The Lipkin–Meshkov–Glick model with 80 fermions: bounds from sums of squares

80 fermions occupy two 80-fold levels a distance 300 apart, in the multiplet of largest quasi-spin. They have the pair-scattering term −(S₊² + S₋²)/2, an exchange term −0.5 (S_x² + S_y²) and a one-body mixing −20 S_x. On the 81 states of S = 40, with [S_x, S_y] = iS_z,
H = −1.5 S_x² + 0.5 S_y² − 20 S_x + 300 S_z.
Bound the lowest eigenvalue E.

Bounds are rounded outwards (lower ones down, upper ones up). Gaps and percentages come from the printed numbers, unless stated otherwise.

A coherent state along the unit vector n has ⟨S_x²⟩ = 1580 n_x² + 20, so ⟨H⟩ = −2370 n_x² + 790 n_y² − 800 n_x + 12000 n_z − 20. At n = (0.11, 0, −√0.9879), E ≤ −12063.85. At the unrounded minimum the curvatures of ⟨H⟩/S are 184.7 and 341.3, so harmonic fluctuations would lower its −12063.859 by (√341.3 − √184.7)²/4, to −12069.822 (uncertified). With m the projection on the unrounded best n, the states m = 39 and 38 lie 263 and 527 above m = 40, and |⟨40|H|38⟩| ≈ 55.7. Mixing m ≥ 38 gives E ≤ −12069.684, m ≥ 36 gives E ≤ −12069.871 and m ≥ 32 gives E ≤ −12069.876.

Berezin–Lieb. H is an integral over coherent-state projectors, which resolve the identity, of a function found by S_x → 41 n_x and S_x² → 41·41.5 n_x² − 20.5. So E is at least that function's minimum on the sphere. The function is −2552.25 n_x² + 850.75 n_y² − 820 n_x + 12300 n_z + 20.5. Adding 6193.46 (n² − 1) and completing squares, E ≥ 20.5 − 6193.46 − 410²/3641.21 − 6150²/6193.46 ≥ −12325.98.

Real squares. Adding 3.73 times the Casimir S_x² + S_y² + S_z² = 1640 gives H + 6117.2 = 2.23 S_x² + 4.23 S_y² + 3.73 S_z² − 20 S_x + 300 S_z. Completing each square, E ≥ −6117.2 − 10²/2.23 − 150²/3.73 ≥ −12194.22. Equality would need the sharp values S_x ≈ 4.48, S_y = 0 and S_z ≈ −40.2, against ΔS_x ΔS_y ≥ |⟨S_z⟩|/2 ≈ 20.1.

Complex squares are positive too, and bring in the commutators:
A = 2.24 S_x − 3.05 iS_y − 9.715, A†A = 5.0176 S_x² + 9.3025 S_y² − 43.5232 S_x + 6.832 S_z + 94.381225,
B = 3.74 S_z − 0.57 iS_y + 148.475, B†B = 0.3249 S_y² + 13.9876 S_z² − 2.1318 S_x + 1110.593 S_z + 22044.825625.
With 3.74 times the Casimir,
H + 6133.6 = 2.24 S_x² + 4.24 S_y² + 3.74 S_z² − 20 S_x + 300 S_z = A†A/2.24 + B†B/3.74 + r S_y² − 9.715²/2.24 − 148.475²/3.74,
where r = 4.24 − 3.05²/2.24 − 0.57²/3.74 ≈ 0.00023 > 0. So E ≥ −6133.6 − 9.715²/2.24 − 148.475²/3.74 ≥ −12070.08.

Diagonalization gives E ≤ −12069.87622, which is about 6.02 below the best coherent state's −12063.859. Gaps are shares of that 6.02. The ground state's unrounded moments give ⟨A†A/2.24⟩ ≈ 0.0087, ⟨B†B/3.74⟩ ≈ 0.18 and ⟨r S_y²⟩ ≈ 0.0033. The harmonic estimate is too high by 0.90%. The best sums of squares of polynomials of degree d in the spin give these bounds, beside the (uncertified) moments of their dual solutions. Each row has its own certificate, which isn't printed, so d = 1 can beat the rounded squares above.
d | operators | E ≥ | gap | ⟨S_x²⟩ | ⟨S_y²⟩ | ⟨S_z²⟩ | ⟨S_x⟩ | ⟨S_z⟩ | time
1 | 4 | −12070.06303 | 3.1% | 45.97 | 14.58 | 1579.45 | 4.35 | −39.74 | 20 ms
2 | 9 | −12069.87623 | 0.00017% | 45.72 | 14.72 | 1579.56 | 4.35 | −39.74 | 70 ms
exact | – | −12069.87623 | – | 45.72 | 14.72 | 1579.56 | 4.35 | −39.74 | –

For other spins, with the linear terms multiplied by S/40, the energy, that scale and each method's gap are below. The row S = 40 uses the figures above, and the others unrounded ones.
S | E ≤ | scale | Berezin–Lieb | real squares | d = 1 | d = 2
10 | −759.10 | 1.42 | 4477% | 2141% | 13% | ≤0.01%
20 | −3023.83 | 2.95 | 4329% | 2091% | 6.3% | ≤0.01%
40 | −12069.87 | 6.02 | 4254% | 2066% | 3.1% | 0.00017%
80 | −48228.29 | 12.1 | 4221% | 2054% | 1.5% | ≤0.01%